Bounds on the width of the lowest band of a planar rotor in the potential −12 cos φ + 12 cos 2φ − 2 cos 3φ

A planar rotor has H = (n − g)² + V in units of its rotational constant, with V = −12 cos φ + 12 cos 2φ − 2 cos 3φ and n = −i d/dφ on functions of period 2π. A flux of g quanta threads its ring. V has local minima of −12.4 at φ ≈ ±1.44; a local maximum of −2.00 at φ = 0; a local maximum of 26.0 at φ = π. Bound the width of the lowest band, Δ, which is the ground energy at g = ½ minus that at g = 0.

Bounds, including derived ones, are rounded outwards (lower ones down, upper ones up). The relative width of Δ's interval comes from the printed numbers.

Gauging g away makes ψ periodic at g = 0 and antiperiodic at g = ½. Let E₀ be the lowest periodic level, and E₊ and E₋ the lowest even and odd antiperiodic ones, so that Δ = min(E₊, E₋) − E₀. In z = cos φ, V = −8z³ + 24z² − 6z − 12. Each of these states has the sign of a known function G, so μₜ = ∫zᵗ Gψ dφ are moments of a positive measure (Handy and Bessis). Write (H − E)Gh = GR, with primes for d/dz. Then ∫GRψ = 0 for h = zᵗ is their recursion, and their Hankel minors are nonnegative.
For E₀, with G = 1 and μ₀ = 1:
  R = (z² − 1)h″ + zh′ + (−8z³ + 24z² − 6z − 12 − E)h
  −8μₜ₊₃ + 24μₜ₊₂ − 6μₜ₊₁ + [(t² − 12) − E]μₜ − t(t − 1)μₜ₋₂ = 0
  μ₃ = −1.5 − 0.125E − 0.75μ₁ + 3μ₂
  μ₄ = −4.5 − 0.375E − 3.625μ₁ − 0.125Eμ₁ + 8.25μ₂
  μ₅ = (−404 − 33E − 330μ₁ − 12Eμ₁ + 688μ₂ − 4Eμ₂)/32
  μ₂μ₄ − μ₃² = (−144 − 24E − E² − 144μ₁ − 12Eμ₁ + 288μ₂ + 24Eμ₂ − 36μ₁² + 56μ₁μ₂ − 8Eμ₁μ₂ − 48μ₂²)/64 ≥ 0
For E₊, with G = cos(φ/2) and μ₀ = 1:
  R = (z² − 1)h″ + (2z − 1)h′ + (−8z³ + 24z² − 6z − 11.75 − E)h
  −8μₜ₊₃ + 24μₜ₊₂ − 6μₜ₊₁ + [0.25(4t² + 4t − 47) − E]μₜ − tμₜ₋₁ − t(t − 1)μₜ₋₂ = 0
  μ₃ = (−47 − 4E − 24μ₁ + 96μ₂)/32
  μ₄ = (−145 − 12E − 111μ₁ − 4Eμ₁ + 264μ₂)/32
  μ₅ = (−1631 − 132E − 1292μ₁ − 48Eμ₁ + 2788μ₂ − 16Eμ₂)/128
For E₋, with G = sin(φ/2) and μ₀ = 1:
  R = (z² − 1)h″ + (2z + 1)h′ + (−8z³ + 24z² − 6z − 11.75 − E)h
  −8μₜ₊₃ + 24μₜ₊₂ − 6μₜ₊₁ + [0.25(4t² + 4t − 47) − E]μₜ + tμₜ₋₁ − t(t − 1)μₜ₋₂ = 0
  μ₃ = (−47 − 4E − 24μ₁ + 96μ₂)/32
  μ₄ = (−137 − 12E − 111μ₁ − 4Eμ₁ + 264μ₂)/32
  μ₅ = (−1535 − 132E − 1228μ₁ − 48Eμ₁ + 2788μ₂ − 16Eμ₂)/128

An h with R > 0 contradicts this, and so excludes E. For G = 1 and E = −8.22,
  h = z⁷ + 100z⁶ − 110z⁵ − 250z⁴ + 230z³ + 313z² − 150z − 166.7
  h′ = 7z⁶ + 600z⁵ − 550z⁴ − 1000z³ + 690z² + 626z − 150
  h″ = 42z⁵ + 3000z⁴ − 2200z³ − 3000z² + 1380z + 626
  R = −8z¹⁰ − 776z⁹ + 3274z⁸ − 1194.78z⁷ − 3958z⁶ + 2139.8z⁵ + 1277z⁴ − 743.8z³ − 31.94z² + 37.2z + 4.126
R is positive for −1 < z < 1, with minimum 0.65 at z ≈ −0.131. Here h changes sign at z ≈ −0.838. Kept only where h < 0, so that hR < 0, the test function is a trial state of energy below E, so E₀ < −8.22.
For G = cos(φ/2) and E = −8.7,
  h = −z⁵ + 10z⁴ − 3z³ − 17z² + 3.35z + 9.87
  h′ = −5z⁴ + 40z³ − 9z² − 34z + 3.35
  h″ = −20z³ + 120z² − 18z − 34
  R = 8z⁸ − 104z⁷ + 270z⁶ − 22.95z⁵ − 242.3z⁴ + 56.59z³ + 55.63z² − 10.7375z + 0.5465
R is positive for −1 < z < 1, with minimum 0.056 at z ≈ 0.0905. As h > 0 too, the local energy E + R/h exceeds E, and E₊ > −8.7 (Barta).
The table has the best bounds found as more moments are used, each with an exactly checked h. Diagonalization guides the search for E.

moments up to | E₀ | E₊ | E₋ | Δ | seconds
z⁴ | [−12.3, −1.3] | [−11.5, −1.2] | [−11.1, 0.1] | ≤ 11.1 | 0.09
z⁶ | [−10.5, −5.0] | [−10.3, −5.7] | [−9.5, −7.0] | ≤ 3.5 | 0.09
z⁸ | [−8.80, −7.6] | [−8.58, −7.82] | [−8.40, −7.95] | ≤ 0.85 | 0.1
z¹⁰ | [−8.40, −8.24] | [−8.361, −8.292] | [−8.263, −8.203] | ≤ 0.108 | 0.1
z¹² | [−8.326, −8.312] | [−8.3206, −8.3167] | [−8.2313, −8.2253] | ≤ 0.0093 | 0.1
z¹⁶ | [−8.319190, −8.319165] | [−8.3191133, −8.3191074] | [−8.228687, −8.228667] | [0.0000517, 0.0000826] | 0.2
z²⁰ | [−8.319178074, −8.319178052] | [−8.319110384, −8.319110359] | [−8.2286778785, −8.2286778714] | [0.000067668, 0.000067715] | 0.4

The last interval for Δ has a width of 6.9×10⁻⁴ times its midpoint. At g = ½ the ground state is even about φ = 0 in this gauge, and the first excitation energy lies in [0.0904324805, 0.0904325126].

The same method gives Δ as the moment of inertia is scaled, with V and the unit of energy kept. The factors 2 and 3 were not tried, as diagonalization gives too small a Δ there.

factor | Δ
0.5 | [0.0027967, 0.0027989]
1 | [0.000067668, 0.000067715]